Testing eight moments of three qubits

X, Y, Z are Pauli matrices. Does any state have these means?
  (a) ⟨X₁⟩ = 0.5, ⟨X₂⟩ = 0.4, ⟨X₁X₂⟩ = 0.7, ⟨X₁Z₂⟩ = −0.2, ⟨X₁Z₃⟩ = 0.3, ⟨X₂Z₃⟩ = −0.1, ⟨Z₂Z₃⟩ = 0.4, ⟨X₁X₂Z₃⟩ = −0.6
  (b) ⟨X₁⟩ = 0.9, ⟨X₂⟩ = −0.2, ⟨X₁X₂⟩ = −0.4, ⟨X₁Z₂⟩ = 0, ⟨X₁Z₃⟩ = 0.8, ⟨X₂Z₃⟩ = −0.4, ⟨Z₂Z₃⟩ = 0.6, ⟨X₁X₂Z₃⟩ = −0.4
  (c) ⟨X₁⟩ = −0.1, ⟨X₂⟩ = 0.5, ⟨X₁X₂⟩ = −0.6, ⟨X₁Z₂⟩ = 0, ⟨X₁Z₃⟩ = 0.5, ⟨X₂Z₃⟩ = −0.6, ⟨Z₂Z₃⟩ = 0.6, ⟨X₁X₂Z₃⟩ = −0.4
  (d) ⟨X₁⟩ = −0.4, ⟨X₂⟩ = 0.4, ⟨X₁X₂⟩ = −0.9, ⟨X₁Z₂⟩ = −0.2, ⟨X₁Z₃⟩ = 0.4, ⟨X₂Z₃⟩ = −0.7, ⟨Z₂Z₃⟩ = −0.4, ⟨X₁X₂Z₃⟩ = 0.2

(a) For A = x₁ + x₂·X₂ + x₃·X₁X₂ + x₄·X₁Z₂ + x₅·X₁Z₃ with real x, every state has ⟨A†A⟩ = xᵀMx ≥ 0. Here Mᵢⱼ is the real part of ⟨Oᵢ†Oⱼ⟩, for the operators O in A:
  M₁₁ = 1; M₁₂ = ⟨X₂⟩; M₁₃ = ⟨X₁X₂⟩; M₁₄ = ⟨X₁Z₂⟩; M₁₅ = ⟨X₁Z₃⟩
  M₂₂ = 1; M₂₃ = ⟨X₁⟩; M₂₄ = 0; M₂₅ = ⟨X₁X₂Z₃⟩
  M₃₃ = 1; M₃₄ = 0; M₃₅ = ⟨X₂Z₃⟩
  M₄₄ = 1; M₄₅ = ⟨Z₂Z₃⟩
  M₅₅ = 1
With the given numbers, M = [[1, 0.4, 0.7, −0.2, 0.3], [0.4, 1, 0.5, 0, −0.6], [0.7, 0.5, 1, 0, −0.1], [−0.2, 0, 0, 1, 0.4], [0.3, −0.6, −0.1, 0.4, 1]]. No principal 2 × 2 minor is negative. Completing squares,
  10xᵀMx = (2/5)(−x₁ + 5x₄ + 2x₅)² + (1/10)(4x₁ + 10x₂ + 5x₃ − 6x₅)² + (1/30)(10x₁ + 15x₃ + 4x₅)² + (1/960)(73x₁ + 64x₅)² − (283/320)x₁².

The squared forms are independent, so a negative coefficient makes xᵀMx negative for some x, and no state has these means. For example, A = 3 − 2X₂ − X₁X₂ + 2X₁Z₂ − 3X₁Z₃ demands 27 − 12⟨X₂⟩ − 6⟨X₁X₂⟩ + 12⟨X₁Z₂⟩ − 18⟨X₁Z₃⟩ + 4⟨X₁⟩ + 12⟨X₁X₂Z₃⟩ + 6⟨X₂Z₃⟩ − 12⟨Z₂Z₃⟩ ≥ 0, but 27 − 12·0.4 − 6·0.7 + 12·(−0.2) − 18·0.3 + 4·0.5 + 12·(−0.6) + 6·(−0.1) − 12·0.4 = −0.4.

(b) With the given numbers, M = [[1, −0.2, −0.4, 0, 0.8], [−0.2, 1, 0.9, 0, −0.4], [−0.4, 0.9, 1, 0, −0.4], [0, 0, 0, 1, 0.6], [0.8, −0.4, −0.4, 0.6, 1]]. Completing squares,
  10xᵀMx = (2/5)(5x₄ + 3x₅)² + (2/5)(5x₁ − x₂ − 2x₃ + 4x₅)² + (1/210)(41x₂ + 42x₃ − 4x₅)² + (1/2814)(67x₂ − 68x₅)² − (576/335)x₅².

No state has these means: A = 2 − X₂ + X₁X₂ + X₁Z₂ − 2X₁Z₃ demands 11 − 4⟨X₂⟩ + 4⟨X₁X₂⟩ + 4⟨X₁Z₂⟩ − 8⟨X₁Z₃⟩ − 2⟨X₁⟩ + 4⟨X₁X₂Z₃⟩ − 4⟨X₂Z₃⟩ − 4⟨Z₂Z₃⟩ ≥ 0, but 11 − 4·(−0.2) + 4·(−0.4) − 8·0.8 − 2·0.9 + 4·(−0.4) − 4·(−0.4) − 4·0.6 = −0.4.

(c) With the given numbers, M = [[1, 0.5, −0.6, 0, 0.5], [0.5, 1, −0.1, 0, −0.4], [−0.6, −0.1, 1, 0, −0.6], [0, 0, 0, 1, 0.6], [0.5, −0.4, −0.6, 0.6, 1]]. Completing squares,
  10xᵀMx = (2/5)(5x₄ + 3x₅)² + (1/10)(10x₁ + 5x₂ − 6x₃ + 5x₅)² + (1/30)(15x₂ + 4x₃ − 13x₅)² + (1/1320)(88x₃ − 19x₅)² − (883/440)x₅².

No state has these means: A = 1 − X₂ − X₁X₂ + X₁Z₂ − 2X₁Z₃ demands 8 − 2⟨X₂⟩ − 2⟨X₁X₂⟩ + 2⟨X₁Z₂⟩ − 4⟨X₁Z₃⟩ + 2⟨X₁⟩ + 4⟨X₁X₂Z₃⟩ + 4⟨X₂Z₃⟩ − 4⟨Z₂Z₃⟩ ≥ 0, but 8 − 2·0.5 − 2·(−0.6) − 4·0.5 + 2·(−0.1) + 4·(−0.4) + 4·(−0.6) − 4·0.6 = −0.4.

(d) With the given numbers, M = [[1, 0.4, −0.9, −0.2, 0.4], [0.4, 1, −0.4, 0, 0.2], [−0.9, −0.4, 1, 0, −0.7], [−0.2, 0, 0, 1, −0.4], [0.4, 0.2, −0.7, −0.4, 1]]. Completing squares,
  10xᵀMx = (2/5)(−x₁ + 5x₄ − 2x₅)² + (2/5)(2x₁ + 5x₂ − 2x₃ + x₅)² + (1/200)(40x₁ − 37x₃ + 12x₅)² + (1/62200)(311x₃ − 796x₅)² − (904/311)x₅².

No state has these means: A = 2 + 3X₁X₂ + X₁Z₂ + 2X₁Z₃ demands 18 + 12⟨X₁X₂⟩ + 4⟨X₁Z₂⟩ + 8⟨X₁Z₃⟩ + 12⟨X₂Z₃⟩ + 4⟨Z₂Z₃⟩ ≥ 0, but 18 + 12·(−0.9) + 4·(−0.2) + 8·0.4 + 12·(−0.7) + 4·(−0.4) = −0.4.